Glauber dynamics of a lattice gas on the Shastry–Sutherland lattice

Every site of the Shastry–Sutherland lattice (each site has 4 axial bonds and 1 diagonal bond) has a particle (●) or none (○). A configuration's weight has a factor 1/3 per bond with both ends occupied and 1/3 per particle. At rate 1 each site is redrawn given the rest. Bound the generator's least nonzero decay rate Δ, for all large periodic systems whose sides are multiples of 6 cells.

All bounds and ranges are rounded outwards (lower limits down, upper ones up). The percentage width comes from the printed bounds.

Dobrushin's bound. A one-site difference between two coupled copies heals at rate 1. It spreads to a neighbour no faster than its influence, the total variation by which it changes that neighbour's law. So Δ ≥ 1 − Σ influence. Throughout, outside neighbours are treated as independent, even if shared or adjacent, which only adds cases. A site's law, as one neighbour (the partner) changes, with one row for each value of its odds:
other neighbours | odds ●:○ without the partner | P(●) if the partner is ●, ○ | influence
axial bond:
axial ●●●, diagonal ● | 1:243 | 1/730, 1/244 | 243/89060
axial ●●●, diagonal ○ | 1:81 | 1/244, 1/82 | 81/10004
axial ●●○, diagonal ○ | 1:27 | 1/82, 1/28 | 27/1148
axial ●○○, diagonal ○ | 1:9 | 1/28, 1/10 | 9/140
axial ○○○, diagonal ○ | 1:3 | 1/10, 1/4 | 3/20
diagonal bond:
axial ●●●● | 1:243 | 1/730, 1/244 | 243/89060
axial ●●●○ | 1:81 | 1/244, 1/82 | 81/10004
axial ●●○○ | 1:27 | 1/82, 1/28 | 27/1148
axial ●○○○ | 1:9 | 1/28, 1/10 | 9/140
axial ○○○○ | 1:3 | 1/10, 1/4 | 3/20
Here 1 − (4·0.15 + 1·0.15) gives Δ ≥ 1/4.

Pairs. Minus the generator is a sum H of projectors hₓ = 1 − (conditional average over site x), which commute unless adjacent, so H² ≥ H + Σ{h,h′} over bonds. Also {h,h′} ≥ −c(h + h′), with c the two sites' maximal correlation given the rest. The largest distinct values:
bond | their odds without each other | joint weights | c²
axial | 1:3, 1:3 | [[1,9], [9,27]] | 54²/(10·36·10·36) = 9/400
diagonal | 1:3, 1:3 | [[1,9], [9,27]] | 54²/(10·36·10·36) = 9/400
So the largest c on each bond equals the largest influence, and this gains nothing on Dobrushin.

The coefficient of h may depend on the other sites, which h leaves alone. An exact check shows {h,h′} + ah + a′h′ ≥ 0 with these a, listed by the site's odds without its partner, for partner ●, ○:
axial bond: 1:243 → −0.14, 0.03; 1:81 → 0.15, 0.01; 1:27 → 0.2, 0.03; 1:9 → 0.27, 0.06; 1:3 → 0.38, 0.12
diagonal bond: 1:243 → 1.18, 0.01; 1:81 → 0.14, 0.01; 1:27 → 0.2, 0.03; 1:9 → 0.27, 0.06; 1:3 → 0.38, 0.12
Over its bonds, a site's a add up, for example, to −4·0.14 + 1.18 = 0.62 amid axial ●●●●, diagonal ●; 0.03 + 3·0.15 + 0.14 = 0.62 amid axial ●●●○, diagonal ●; 2·0.03 + 2·0.27 + 0.03 = 0.63 amid axial ●●○○, diagonal ○; 3·0.03 + 0.27 + 0.27 = 0.63 amid axial ●○○○, diagonal ●; 3·0.06 + 0.38 + 0.06 = 0.62 amid axial ●○○○, diagonal ○; 4·0.06 + 0.38 = 0.62 amid axial ○○○○, diagonal ●; 4·0.12 + 0.12 = 0.6 amid axial ○○○○, diagonal ○. The largest possible sum is 0.63, so Δ ≥ 0.37.

Clusters. A semidefinite program shares the products in H² among the bonds and the connected sets of k sites, so that each set's Σb{h,h′} + Σah is ≥ 0 for every boundary. Then Δ ≥ 1 − Σa, summed over the sets that contain a site.
k | shapes | boundary cases | Δ ≥ (each a constant) | Δ ≥ (each a depends on the neighbours) | unknowns in the latter | seconds
2 | 2 | 30 | 0.249 | 0.400 | 20 | 0.05
3 | 3 | 230 | 0.569 | 0.621 | 113 | 0.5
4 | 9 | 1610 | 0.595 | 0.634 | 377 | 24
Without the positive products of non-neighbours, k = 4 gives 0.623.

Upper bound. Δ ≤ ⟨H²⟩/⟨H⟩ for any test function. Take Σεₓuₓ, with u = 1, 0 on ●, ○ and ε changing sign across axial bonds only. With dₓ = hₓuₓ, the ratio is 1 + 2Σ_bonds Re(ε*ε′)⟨dd′⟩/Σ_sites |ε|²⟨d²⟩. Each average lies between its extremes over all boundary conditions of a surrounding patch:
patch | ⟨d²⟩ | ⟨dd′⟩ axial | ⟨dd′⟩ diagonal | Δ ≤
9 sites (0.01 s) | 0.105 to 0.169 | 0.0106 to 0.0229 | 0.0108 to 0.0237 | 0.890
14 sites (0.03 s) | 0.107 to 0.145 | 0.0107 to 0.019 | 0.0109 to 0.0201 | 0.844
20 sites (0.5 s) | 0.112 to 0.125 | 0.0111 to 0.0142 | 0.0116 to 0.0143 | 0.760
Per cell, the last is 1 + (−16·0.0111 + 4·0.0143)/(4·0.125). So 0.634 ≤ Δ ≤ 0.760, a width of 17% of the upper bound.